Band bottom of a simple cubic array of antidots with space group Pm3̄m

A particle in the infinite continuum has H = −∇²/(4π²) + V. The cell is spanned by perpendicular vectors of length 1. With centres in fractional coordinates, V = 0.3 in a ball of radius 0.38 centred at (0, 0, 0); and V = 0 elsewhere. Bound its least energy E₀.

Bounds are rounded outwards (lower ones down, upper ones up), and each term in a sum's upper bound is rounded up. Percentage widths come from the printed numbers.

The balls fill f = (4π/3)×0.38³ ≈ 0.229847 of the cell. So ⟨V⟩ ≈ 0.068954, its variance is σ² ≈ 0.015932, and 0 ≤ E₀ ≤ 0.06896. Wave vectors are listed in the reciprocal basis, so exp(2πi G·r) is periodic for integers G = (h, j, l), and |G|² = h² + j² + l². The ground state is periodic, and every wave but the constant has kinetic energy t = |G|² ≥ 1. Temple's bound is ⟨V⟩ − σ²/(1 − ⟨V⟩) ≥ 0.0518. Capping all those t at 1 lowers H to 1 + V minus the projector on the constant. So E is a lower bound if 1 + V − E is positive, with harmonic mean at least 1. At E = 0.0554 that mean is 1/(0.229847/1.2446 + 0.770153/0.9446) ≈ 1.000003.

The Fourier coefficients are V(G) = V f F S, where F = 3(sin x − x cos x)/x³ at x = 2π|G| × radius, and S is the mean of exp(−2πi G·r) over the centres. Let w sum |V(G)|² over a set of equivalent G, so that by Parseval the w total σ². Off the constant, H ≥ t, so by the Schur complement any E below 1 with Σ w/(t − E) ≤ ⟨V⟩ − E is a lower bound. Try E = 0.058, with F and w calculated from unrounded values:

G | count | t | x | F | S | w | w/(t − 0.058) ≤
(1, 0, 0) | 6 | 1 | 2.39 | 0.535 | 1 | 0.0081503 | 0.008653
(1, 1, 0) | 12 | 2 | 3.38 | 0.238 | 1 | 0.003225 | 0.001661
(1, 1, 1) | 8 | 3 | 4.14 | 0.060 | 1 | 0.000138 | 0.000047
(2, 0, 0) | 6 | 4 | 4.78 | −0.036 | 1 | 3.65×10⁻⁵ | 0.000010
(2, 1, 0) | 24 | 5 | 5.34 | −0.078 | 1 | 0.000689 | 0.000140
(2, 1, 1) | 24 | 6 | 5.85 | −0.086 | 1 | 0.0008413 | 0.000142
(2, 2, 0) | 12 | 8 | 6.75 | −0.054 | 1 | 0.000168 | 0.000022
(3, 0, 0) | 6 | 9 | 7.16 | −0.031 | 1 | 2.74×10⁻⁵ | 0.000004
(2, 2, 1) | 24 | 9 | 7.16 | −0.031 | 1 | 0.000110 | 0.000013

The remaining 0.00255, or 16% of σ², has t ≥ 10 and adds at most 0.000257. The total, 0.010949, is under ⟨V⟩ − E ≥ 0.010954, so E₀ ≥ 0.058, which beats 0.0554.

Now keep all waves below t = Λ, and write [g] for a function's matrix in them. Schur's bound subtracts ([V²] − [V]²)/(Λ − E) from [V]. Capping the kinetic energy at Λ replaces [V] by [1/(Λ + V − E)]⁻¹ − Λ + E, since a positive g is at least [1/g]⁻¹. Either way, E is a lower bound if t plus that matrix has no eigenvalue below E.

waves | Λ | Ritz (upper) | Schur | capped | width/(⟨V⟩ − E₀) | time
1 | 1 | 0.069 | 0.052 | 0.055 | 153% | 3 ms
19 | 3 | 0.0603 | 0.0588 | 0.0588 | 16% | 4 ms
57 | 6 | 0.06003 | 0.05948 | 0.05949 | 5.9% | 9 ms
147 | 11 | 0.05988 | 0.05966 | 0.05967 | 2.3% | 34 ms
389 | 21 | 0.059834 | 0.059755 | 0.059756 | 0.85% | 0.2 s
1021 | 40 | 0.059819 | 0.059787 | 0.059788 | 0.34% | 2.8 s

So 0.059788 ≤ E₀ ≤ 0.059819. From 147 waves on, the width falls about as Λ^−1.5. The Ritz state has kinetic energy 0.0081, and 17% of its weight in the balls, which fill 23%.

Second-order perturbation theory has Σw/t ≈ 0.008150 + 0.001613 + 0.000046 + 0.000009 + 0.000138 + 0.000140 + 0.000021 + 0.000003 + 0.000012, plus at most 0.000255. Its energy, in [0.05856, 0.05883], is provably too low.

At other strengths:

V scaled by | ⟨V⟩ | capped, one wave | E₀ from 389 waves
−1 | −0.06895 | −0.08756 | [−0.080376, −0.080277]
0.25 | 0.01724 | 0.01628 | [0.016614, 0.016620]
1 | 0.06895 | 0.05540 | [0.059756, 0.059834]
4 | 0.27582 | 0.13346 | [0.16745, 0.16832]